One electron on the bare nuclei of C₃H₆O₂ (SMILES OC1COC1)

The 11 nuclei of C₃H₆O₂ are fixed by this idealized Z-matrix, in bohr and degrees:
O1
C2 O1 2.75
C3 C2 2.9 O1 117
O4 C3 2.75 C2 91.5 O1 −107
C5 O4 2.75 C3 90.5 C2 −11
H6 O1 1.85 C2 105 C3 49
H7 C2 2.05 O1 110 H6 180
H8 C3 2.05 C2 115.5 O1 8
H9 C3 2.05 C2 115.5 O1 138
H10 C5 2.05 C2 115.5 O1 −8
H11 C5 2.05 C2 115.5 O1 −138
One nonrelativistic electron in ℝ³ has H = −½Δ − Σ Zᵢ/rᵢ in atomic units. We enclose the deepest levels of this ion, C₃H₆O₂³⁹⁺.

Bounds are rounded outwards (lower ones down, upper ones up). Percentages come from the printed numbers.

Near a nucleus Z, the other 10 attract by Φ + U₁ + U₂ + …, where the multipole Uₗ has the angular mean square (Mₗrˡ)²/(2l+1), so M₁ is the field. Its 1s level should be near e = −Z²/2 − Φ. Distances are shown rounded, but all sums use them unrounded.
O1: Φ = 6/2.75 + 2×6/4.82 + 8/5.94 + 1/1.85 + 1/3.95 + 1/5.08 + 2×1/6.44 + 1/5.07 ≈ 7.517, so e ≈ −39.517. The fields, 0.79 from C2, 0.29 from H6, 0.26 from C3, 0.26 from C5 and 6 more, combine to M₁ = 1.60; M₂ = 0.347 and M₃ = 0.158.
C2: Φ = 8/2.75 + 6/2.9 + 8/4.05 + 6/2.90 + 1/3.69 + 1/2.05 + 2×1/4.21 + 2×1/4.22 ≈ 10.728, so e ≈ −28.728. The fields, 1.1 from O1, 0.71 from C3, 0.71 from C5, 0.49 from O4 and 6 more, combine to M₁ = 1.16; M₂ = 0.363 and M₃ = 0.280.
C3: Φ = 8/4.82 + 6/2.9 + 8/2.75 + 6/3.91 + 1/4.95 + 1/4.16 + 2×1/2.05 + 1/5.51 + 1/5.17 ≈ 9.968, so e ≈ −27.968. The fields, 1.1 from O4, 0.71 from C2, 0.39 from C5, 0.34 from O1 and 6 more, combine to M₁ = 1.64; M₂ = 0.299 and M₃ = 0.247.
O4: Φ = 8/5.94 + 6/4.05 + 2×6/2.75 + 1/5.56 + 1/5.58 + 3×1/3.99 + 1/3.996 ≈ 8.553, so e ≈ −40.553. The fields, 0.79 from C3, 0.79 from C5, 0.37 from C2, 0.23 from O1 and 6 more, combine to M₁ = 1.85; M₂ = 0.363 and M₃ = 0.148.
C5: Φ = 8/4.82 + 6/2.90 + 6/3.91 + 8/2.75 + 1/4.95 + 1/4.17 + 1/5.50 + 1/5.18 + 2×1/2.05 ≈ 9.964, so e ≈ −27.964. The fields, 1.1 from O4, 0.71 from C2, 0.39 from C3, 0.34 from O1 and 6 more, combine to M₁ = 1.64; M₂ = 0.299 and M₃ = 0.247.

Cutting space into disjoint balls and their exterior, with Neumann conditions, lowers every level. For a nucleus alone in a ball of radius d, the slopes of hydrogen's regular s and p solutions at Zd give floors, in units of Z²: O (d = 0.7) has its first two levels above −0.503×64 and −0.181×64; C (d = 0.9) has its first two levels above −0.504×36 and −0.183×36; H (d = 0.6) has no level under −2.557. In O4's ball the others attract by at most Σ Z/(distance − 0.7) ≈ 8/5.24 + 6/3.35 + 2×6/2.05 + 1/4.86 + 1/4.88 + 3×1/3.29 + 1/3.30, which rounds up to 10.8. The exterior's potential is harmonic, so it is lowest on some ball's surface. For each ball, here are that attraction, the floors under its first two levels, and the floor under the potential on its surface.
ball | others | first | second | surface
O1 | 9.4 | −41.6 | −21.0 | −20.9
C2 | 15.3 | −33.5 | −21.9 | −22.0
C3 | 14.2 | −32.4 | −20.8 | −20.9
O4 | 10.8 | −43.0 | −22.4 | −22.3
C5 | 14.1 | −32.3 | −20.7 | −20.8
H6 (the worst H) | 13.8 | −16.4 | – | −15.5
So at most 5 levels lie under ρ = −22.4, set by O4's second level, and the ground energy is at least −43, against −800 for the united atom.

With that count, Temple's lower bound lies about σ²/(−22.4 − e) under the energy of a trial function with variance σ². A plain 1s has σ² ≈ M₁²/Z² + 9M₂²/2Z⁴ + 45M₃²/Z⁶. The factor 1 + Σ Uₗ(1/(lZ²) + r/((l+1)Z)), over l ≤ L, cancels those multipoles and gains about 9M₁²/4Z⁴ + 15M₂²/2Z⁶ + 525M₃²/8Z⁸.
O1: σ² ≈ 1.60²/64 + 0.347²/910 + 0.158²/5825 ≈ 0.040, and with every remainder bounded it is at most 0.041, costing 0.041/17.1 = 0.0024. Polarizing gains 0.0014 + 3.4×10⁻⁶ + 9.8×10⁻⁸, and leaves σ² ≤ 0.00021, 2.2×10⁻⁵, 1.6×10⁻⁵ for L = 1, 2, 3.
C2: σ² ≈ 1.16²/36 + 0.363²/288 + 0.280²/1037 ≈ 0.038, and with every remainder bounded it is at most 0.039, costing 0.039/6.33 = 0.0062. Polarizing gains 0.0023 + 2.1×10⁻⁵ + 3.1×10⁻⁶, and leaves σ² ≤ 0.00060, 0.00015, 5.5×10⁻⁵ for L = 1, 2, 3.
C3: σ² ≈ 1.64²/36 + 0.299²/288 + 0.247²/1037 ≈ 0.075, and with every remainder bounded it is at most 0.076, costing 0.076/5.57 = 0.014. Polarizing gains 0.0047 + 1.4×10⁻⁵ + 2.4×10⁻⁶, and leaves σ² ≤ 0.00083, 0.00027, 0.00020 for L = 1, 2, 3.
O4: σ² ≈ 1.85²/64 + 0.363²/910 + 0.148²/5825 ≈ 0.054, and with every remainder bounded it is at most 0.054, costing 0.054/18.2 = 0.0030. Polarizing gains 0.0019 + 3.8×10⁻⁶ + 8.6×10⁻⁸, and leaves σ² ≤ 0.00024, 3.1×10⁻⁵, 2.7×10⁻⁵ for L = 1, 2, 3.
C5: σ² ≈ 1.64²/36 + 0.299²/288 + 0.247²/1037 ≈ 0.075, and with every remainder bounded it is at most 0.076, costing 0.076/5.56 = 0.014. Polarizing gains 0.0047 + 1.4×10⁻⁵ + 2.4×10⁻⁶, and leaves σ² ≤ 0.00083, 0.00027, 0.00020 for L = 1, 2, 3.

Lehmann's method treats the 5 functions together: if (H−λ)(H−ρ) is negative on the span of m of them, m levels lie between λ and ρ. Terms between sites are bounded by Cauchy–Schwarz. This and Ritz's upper bounds take 0.6 s of interval arithmetic. The table has each level's enclosure without polarization, its widths before rounding as L grows, and the best enclosure.
level | near | L=0 | widths at L=1, 2, 3 | best | width/Φ
1 | O4 | [−40.5560, −40.5529] | 1×10⁻⁵, 2×10⁻⁶, 1×10⁻⁶ | [−40.554830, −40.554828] | 2×10⁻⁵%
2 | O1 | [−39.5192, −39.5167] | 1×10⁻⁵, 1×10⁻⁶, 8×10⁻⁷ | [−39.5181897, −39.5181888] | 1×10⁻⁵%
3 | C2 | [−28.7341, −28.7279] | 9×10⁻⁵, 2×10⁻⁵, 8×10⁻⁶ | [−28.730348, −28.730338] | 9×10⁻⁵%
4 | C3 | [−27.982, −27.967] | 0.0001, 5×10⁻⁵, 3×10⁻⁵ | [−27.97241, −27.97237] | 0.0004%
5 | C5 | [−27.978, −27.963] | 0.0001, 5×10⁻⁵, 3×10⁻⁵ | [−27.96863, −27.96859] | 0.0004%

Only the rounding of the Z-matrix makes Φ differ within {C3, C5}, which symmetry would make equivalent. The O levels spread over at least 1.03, from O4 up to O1. The C levels spread over at least 0.761, from C2 up to C5. To more digits C3's e is in [−27.9676741, −27.9676740], so level 4 lies between 0.00469 and 0.00474 below it. The balls' −43 was 6.0% too low.